The monomer–dimer gas on the hexagonal close-packed lattice with two types of bond

The infinite hexagonal close-packed lattice has sites A and B in each cell (r₁,r₂,r₃). With a bare letter meaning cell 0, the bonds of type 1 are the translates of A–B, A–B(1,0,0), A–B(0,1,0), A–B(0,0,−1), A–B(1,0,−1) and A–B(0,1,−1); those of type 2 are the translates of A–A(1,0,0), A–A(0,1,0), A–A(1,−1,0), B–B(1,0,0), B–B(0,1,0) and B–B(1,−1,0). Dimers cover bonds, no two sharing a site, with activity z on type 1 and 2z on type 2, where z = 1/4. Bound the pressure p = lim (ln Z)/N per site.

Bounds are rounded outwards (lower ones down, upper ones up), and the gaps between them come from the printed numbers.

By Heilmann–Lieb the matching polynomial's roots are real, with squares x ≤ 4×17 = 68, as a path continues along bonds of total weight at most 17. So p is the mean of g(x) = ½ ln(1 + (1/4)x), whose derivatives alternate in sign. By Godsil, ⟨xᵏ⟩ counts closed walks of length 2k on the tree of self-avoiding paths, each outward step weighted by its activity over z.

From any site, the paths of 1, 2, … steps weigh 18, 294, 4638, 72102, and the closed walks of 2, 4, … steps 18, 18² + 6×17 + 6×2×16 = 618, 18³ + 2×18×294 + 6×17² + 6×2×16² + 4638 = 25860, then 1192986 and 58331988.
With 16 rings of 3 bonds per cell, of total weight 56, the mean first departs from that on the tree of all non-reversing paths at k = 3: 26028 − 6×56/2 = 25860.

For k = 0, 1, …, the moments mₖ = ⟨xᵏ⟩ begin 1, 18, 618, 25860, 1192986, 58331988, 2964477324, 154854419640. The means of (68 − x)xᵏ begin 50, 606, 16164, 565494, 22791060, 1002097860.

A Gauss, Radau or Lobatto rule replaces the spectrum by a few weighted nodes with the same moments up to order K, fixing none, one or both ends of x's range as nodes. The others are the roots of a polynomial that is orthogonal under the weight which vanishes at those ends. The rule integrates a Hermite interpolant of g, whose remainder has one sign, so rules with a node at 0 give lower bounds and the others upper bounds.
K = 1: Lobatto gives (25/34) g(0) + (9/34) g(68), so p ≥ 0.382.
   Gauss gives g(18), so p ≤ 0.853.
K = 2: Radau gives (49/103) g(0) + (54/103) g(103/3), so p ≥ 0.592.
   Radau gives 0.8948 g(303/25) + (147/1397) g(68) ≈ 0.624 + 0.152, so p ≤ 0.776.
K = 3: Lobatto gives 0.4012 g(0) + 0.54975 g(2694/101) + 0.04906 g(68) ≈ 0 + 0.5599 + 0.0709, so p ≥ 0.630.
   Gauss, from the roots of 49x² − 2456x + 13926, gives 0.6904 g(6.518) + 0.3096 g(43.60) ≈ 0.3337 + 0.3834, so p ≤ 0.718.
K = 4: Radau, from the roots of 2321x² − 152563x + 1903493, gives 0.3109 g(0) + 0.4887 g(16.74) + 0.2004 g(48.99) ≈ 0 + 0.402 + 0.259, so p ≥ 0.661.
   Radau, from the roots of 36747x² − 1539943x + 6784539, gives 0.6166 g(5.003) + 0.3587 g(36.90) + 0.02466 g(68) ≈ 0.250 + 0.417 + 0.036, so p ≤ 0.703.
K = 5: Lobatto, from the roots of x² − 57.370x + 597.08, gives 0.2771 g(0) + 0.46285 g(13.660) + 0.2472 g(43.71) + 0.01285 g(68) ≈ 0 + 0.3437 + 0.3064 + 0.0186, so p ≥ 0.668.
   Gauss, from the roots of 591737x³ − 48070026x² + 945128181x − 2607350010, gives 0.50740 g(3.2856) + 0.35373 g(25.635) + 0.13887 g(52.315) ≈ 0.152 + 0.354 + 0.184, so p ≤ 0.690.

Gaps are relative to the last row's midpoint, p ≈ 0.680.
K | p ≥ | p ≤ | gap/p
6 | 0.675 | 0.687 | 1.8%
7 | 0.6772 | 0.6832 | 0.88%
These rules and 7 exact moments took 1 s. The Mayer series begins 9/4 − 309/32 + 2155/32 − 596493/1024 ≈ −522.6, with growing terms. At K = 6, knowing only x ≤ 136 gives p ≤ 0.689, and having no ceiling p ≤ 0.690, which multiply the gap by 1.2 and 1.3.

The covered share of the sites is ρ = ⟨zx/(1 + zx)⟩. Its derivatives in x alternate too, and the rules without the top node are Padé approximants. These are the first few.
ρ ≤ 18z/(1 + 18z) ≤ 0.8182
ρ ≥ 54z/(3 + 103z) ≥ 0.4695
ρ ≤ (882z + 13926z²)/(49 + 2456z + 13926z²) ≤ 0.7115
ρ ≥ (41778z + 1311756z²)/(2321 + 152563z + 1903493z²) ≥ 0.5797
K = 7 gives 0.620 ≤ ρ ≤ 0.646. The Bethe approximation, which ignores rings, gives p ≈ 0.6817, and that is not excluded by the bounds.